Rabi-coupled bosons on the two-sublattice honeycomb lattice at filling 1

Each site of the infinite two-sublattice honeycomb lattice (every bond joins an A to a B) holds any number of bosons a and b, with n = n_a + n_b. An A site (1/2 of all) has 3 neighbours, and a B site has 3 neighbours.
H = −Σ_⟨ij⟩ K_ij + Σ u_i, with K_ij = a_i†a_j + b_i†b_j + h.c. and u = 10n_a(n_a − 1) + 10n_b(n_b − 1) + 40n_a n_b − (a†b + b†a), to which B sites add 8n.
Bound e, the lowest energy per site at mean density ⟨n⟩ = 1.

Bounds and percentage ranges are rounded outwards (lower ends down, upper ends up). Gaps and other percentages come from the printed numbers.

Anderson's bound writes H as a sum of overlapping cluster Hamiltonians h, each at least its lowest level. A chemical potential handles the density: replacing u by v = u − 7n shifts e by −7. Each h conserves N = Σ n, so small N can be diagonalized (levels at or near the minimum are rounded down, to certified floors). For the tail of large N, h is bounded by a sum of one-site floors, since ±K_ij ≤ n_i + n_j, and minimizing over the composition, with a†b + b†a ≤ n, gives u ≥ 10n² − 11n before the shift on B.
A bond, from A to B, has h = −K₁₂ + (1/3)v₁ + (1/3)v₂. For N = 0…2 the lowest levels are 0, −3, −3.1468. For whole n the floor is (10/3)n² − 7n ≥ 3n − 20/3 on A and (10/3)n² − (13/3)n ≥ 3n − 4 on B, so h ≥ 3N − 32/3, which is at least −1.6667 from N = 3 on. So e ≥ 7 + 3/2 × (−3.1468) ≥ 2.279.

For the star of bonds around an A site, let h be 0.8u − 9.93n at the centre, plus the mean of 0.27u − 2.14n − 1.62K over its 3 neighbours. For N = 0…6 the lowest levels are 0, −10.812, −11.143, −11.321, −11.3264, −9.821, −8.122. For whole n the floor is 8n² − 20.35n ≥ 1.2n − 13.55 on the centre and 0.9n² − (457/300)n ≥ 1.2n − 277/150 on each of 3 tips, so h ≥ 1.2N − 19.09, which is at least −10.69 from N = 7 on.
For the star of bonds around a B site, let h be 0.73u − 11.34n at the centre, plus the mean of 0.2u − 3.55n − 1.38K over its 3 neighbours. For N = 0…7 the lowest levels are 0, −6.354, −7.787, −9.096, −10.2696, −10.257, −10.105, −9.787, and none is below −8.643 from there to N = 10. For whole n the floor is 7.3n² − 14.91n ≥ 2n − 9.61 on the centre and (2/3)n² − (713/300)n ≥ 2n − 7.13 on each of 3 tips, so h ≥ 2N − 31, which is at least −9 from N = 11 on.
The stars add up to H with u replaced by u − 13.48n, so e ≥ 13.48 + 1/2 × (−11.3264) + 1/2 × (−10.2696) ≥ 2.682.

Trial states bound e from above. The best Gutzwiller product of one-site states that was found has n = 1. On-site energy 3 and hopping 0 give e ≤ 3.000. Products of clusters of 2 sites, holding 1/3 of the bonds, give 2.918. Those of 3 sites, holding 4/9 of the bonds, give 2.890. A pair gas starts from n = 1 everywhere, each site in its lowest state, with energy 3. Exciting a bond to the normalized first-order correction to its two sites costs Δ = 19.27, with matrix element τ = 1.790. Let ψ be the square root of a distribution that excites disjoint bonds with weight y² each, y = 0.089. As ψ ≥ 0 and no off-diagonal element of H is positive, other hops can be dropped, and a bond that is excited with probability w adds at most w(Δ − 2τ/y). The monomer–dimer recursion gives w ≥ 0.007621. With 3/2 bonds per site that adds at most −0.239, so e ≤ 2.761.

In the table, a cluster's bonds first have equal weights within a class, each with its share of its ends. Then each u, n and bond gets its own weight. The chemical potential is optimized for every entry. Sectors up to the listed N are certified one by one, on symmetric states, which hold the lowest level by Perron–Frobenius. Gaps from the reweighted bounds to 2.761 are relative to T = 0.460, the size of the retained hopping energy in the pair gas.
clusters | sites | N ≤ | states in the largest sector | e ≥ (equal) | e ≥ (reweighted) | gap | seconds
bonds | 2 | 18 | 1330 | 2.279 | 2.279 | 105% | 0.2
pairs of adjacent bonds | 3, 3 | 7 | 416 | 2.498 | 2.563 | 43% | 0.5
stars | 4, 4 | 12 | 9473 | 2.610 | 2.682 | 17% | 4
hexagons | 6 | 11 | 119816 | 2.625 | 2.625 | 30% | 24

Once averaged over the lattice's symmetries, a state has the same ⟨n⟩, ⟨u⟩ and ⟨K⟩ throughout each class, and reweighting exploits that. The optimum of the equally weighted stars has these uncertified averages:
part | averages | its best share of the class's u or K
α: 1 A site of degree 3 | ⟨n⟩ = 1.04, ⟨u⟩ = 0.08 | 0.80
β: 3 B sites of degree 1 | ⟨n⟩ = 0.99, ⟨u⟩ = 7.09 | 0.27
3 bonds α–β | ⟨K⟩ = 0.54 | 0.54
γ: 1 B site of degree 3 | ⟨n⟩ = 0.96, ⟨u⟩ = 7.03 | 0.73
δ: 3 A sites of degree 1 | ⟨n⟩ = 1.01, ⟨u⟩ = −0.58 | 0.20
3 bonds γ–δ | ⟨K⟩ = 0.52 | 0.46
After reweighting, ⟨u⟩ = −0.35 on A sites, ⟨u⟩ = 7.10 on B sites and ⟨K⟩ = 0.46 on bonds. Leaving the weights of n, of u or of the bonds unoptimized gives 2.651, 2.648 or 2.682. With all weights free, also making equivalent sites agree on every P(n) up to n = 4 gives 2.685. Thus 2.685 ≤ e ≤ 2.761, and the Gutzwiller bound is too high by 51% to 69% of T.

With the hopping scaled by s, using reweighted pairs of adjacent bonds:
s | e ≥ | Gutzwiller e ≤
1/4 | 2.974 | 3.000
1/2 | 2.894 | 3.000
3/4 | 2.758 | 3.000
5/4 | 2.306 | 3.000
3/2 | 1.987 | 2.943
2 | 1.174 | 2.423
As e is concave in s, the true hopping energy at s = 1 is at least (1.987 − 2.761)/0.5 = −1.548 and at most (2.761 − 2.974)/0.75 = −0.284.